Replacing the long-range repulsion in a C₁₀H₁₀ non-Kekulé diradical with one square by a short-range lower bound

The molecule is C₁₀H₁₀, with the SMILES [CH2]C(=C)C1=CC(C([CH2])=C)=C1. Its 10 carbons, numbered in that order, have one π orbital each, and the 10 bonds are 1–2–3, 4–5–6–7–8, 2–4, 4–10, 6–10 and 7–9. The Hamiltonian is H = −t Σ hᵢⱼ + U Σ nᵢ↑nᵢ↓ + Σ Vᵢⱼ(nᵢ − 1)(nⱼ − 1), where hᵢⱼ = Σσ (c†ᵢσ cⱼσ + h.c.) hops along a bond. Here t = 2.4 eV and U = 8 eV. The geometry is idealized as flat, with bonds of 1.4 Å, regular rings, radial bonds from the rings and 120° angles in the chains; 1–2–4–5 and 5–6–7–9 are trans. The last sum has each pair of atoms once. At r Å apart, Vᵢⱼ is the screened form U/(2√(1 + 0.6117r²)) rounded to 0.01 eV, which at the shortest distances gives 2.70 eV at 1.40 Å, 2.17 eV at 1.98 Å and 1.87 eV at 2.42 Å.

E₀ is the lowest energy of this finite Pariser–Parr–Pople model with 10 π electrons. How much of the repulsion can a short-range model keep, while staying below it as an operator?

Bounds are rounded outwards (lower ones down, upper ones up), and the uniform repulsion W is rounded down. Errors come from the printed numbers.

Up to one-body terms the repulsion is ½Σᵢⱼ Vᵢⱼnᵢnⱼ, with Vᵢᵢ = U. Its rows for inequivalent atoms are:
atom 1: 8.00, 2.70, 1.87, 1.87, 1.28, 1.15, 0.89, 0.76, 0.81, 1.53
atom 2: 2.70, 8.00, 2.70, 2.70, 1.77, 1.42, 1.03, 0.89, 0.89, 1.77
atom 4: 1.87, 2.70, 1.87, 8.00, 2.70, 2.17, 1.42, 1.15, 1.15, 2.70
atom 5: 1.28, 1.77, 1.53, 2.70, 8.00, 2.70, 1.77, 1.53, 1.28, 2.17

Put xᵢ = nᵢ − 1, so that Σxᵢ = 0; all eigenvalues below are on such neutral vectors. If V − W is positive semidefinite on them, dropping ½x·(V − W)x can only lower the energy. This is Onsager's argument, and it leaves the repulsion W and a one-body potential. The simpler model's ground state, tried in the full H, also gives an upper bound. A uniform on-site W can be as large as V's least eigenvalue, 4.588 eV, whose charge pattern is (0.12, −0.35, 0.12, 0.47, −0.36, 0.47, −0.35, 0.12, 0.12, −0.36). With W = 4.58 eV, the dropped term's mean in H's numerical ground state is spread over V's eigenvectors as follows.

eigenvalue v | ⟨x²⟩ along it | ½(v − 4.58)⟨x²⟩
4.588 | 0.4745 | 0.002
4.748 | 0.4768 | 0.040
5.136 | 0.4107 | 0.114
5.561 | 0.3005 | 0.147
5.611 | 0.2425 | 0.125
6.080 | 0.2071 | 0.155
6.399 | 0.2171 | 0.197
7.876 | 0.0878 | 0.145
10.791 | 0.0436 | 0.135

A small semidefinite program then chooses, for each of three ranges, a W that is positive semidefinite on neutral vectors and makes that mean nearly least, and V − W ⪰ 0 is checked exactly after rounding. The table has one entry of each symmetry class where some W isn't 0.

atom or pair | V | W on-site | W up to one bond | W up to two bonds
1 | 8.00 | 6.08 | 5.92 | 7.07
2 | 8.00 | 4.00 | 5.43 | 6.82
4 | 8.00 | 4.71 | 5.39 | 6.17
5 | 8.00 | 4.53 | 5.34 | 5.47
1–2 | 2.70 | 0 | 0.46 | 1.76
2–4 | 2.70 | 0 | 0.46 | 1.30
4–5 | 2.70 | 0 | 0.32 | 0.64
1–3 | 1.87 | 0 | 0 | 1.18
1–4 | 1.87 | 0 | 0 | 0.73
2–5 | 1.77 | 0 | 0 | 0.11
4–6 | 2.17 | 0 | 0 | 0.35
5–10 | 2.17 | 0 | 0 | 0.10

Each interacting model's energy is certified by Barta's inequality in Lieb's cone of spin-reflection-positive states, in about 0.1 s. The best determinant found, with Sᶻ = 1, gives −15.667 eV, which is 0.972 eV above the last row's upper bound. Errors are measured from that bound, as shares of this correlation energy.

W | largest eigenvalue of V − W | dropped term's mean in H's state | Σ⟨nᵢ↑nᵢ↓⟩ in the simpler model | E₀ ≥ | E₀ ≤ | lower bound's error
none (Hartree) | 10.79 | 6.696 | degenerate | −25.391 | – | 900%
uniform on-site | 6.21 | 1.060 | 1.36 | −17.780 | −16.552 | 117%
on-site | 5.76 | 0.698 | 1.30 | −17.391 | −16.579 | 77%
up to one bond | 4.35 | 0.298 | 1.27 | −16.951 | −16.624 | 32%
up to two bonds | 0.74 | 0.168 | 1.25 | −16.810 | −16.636 | 18%
all of V | 0.00 | 0.000 | 1.23 | −16.640 | −16.639 | –

Cutting V off in the fluctuations x, while keeping the one-body potential, isn't safe. Taking U alone or U and the bonds' Vᵢⱼ as W leaves least eigenvalues of −3.41 and −3.85 eV in V − W, and gives energies of about −13.843 and −16.387 eV, both above E₀.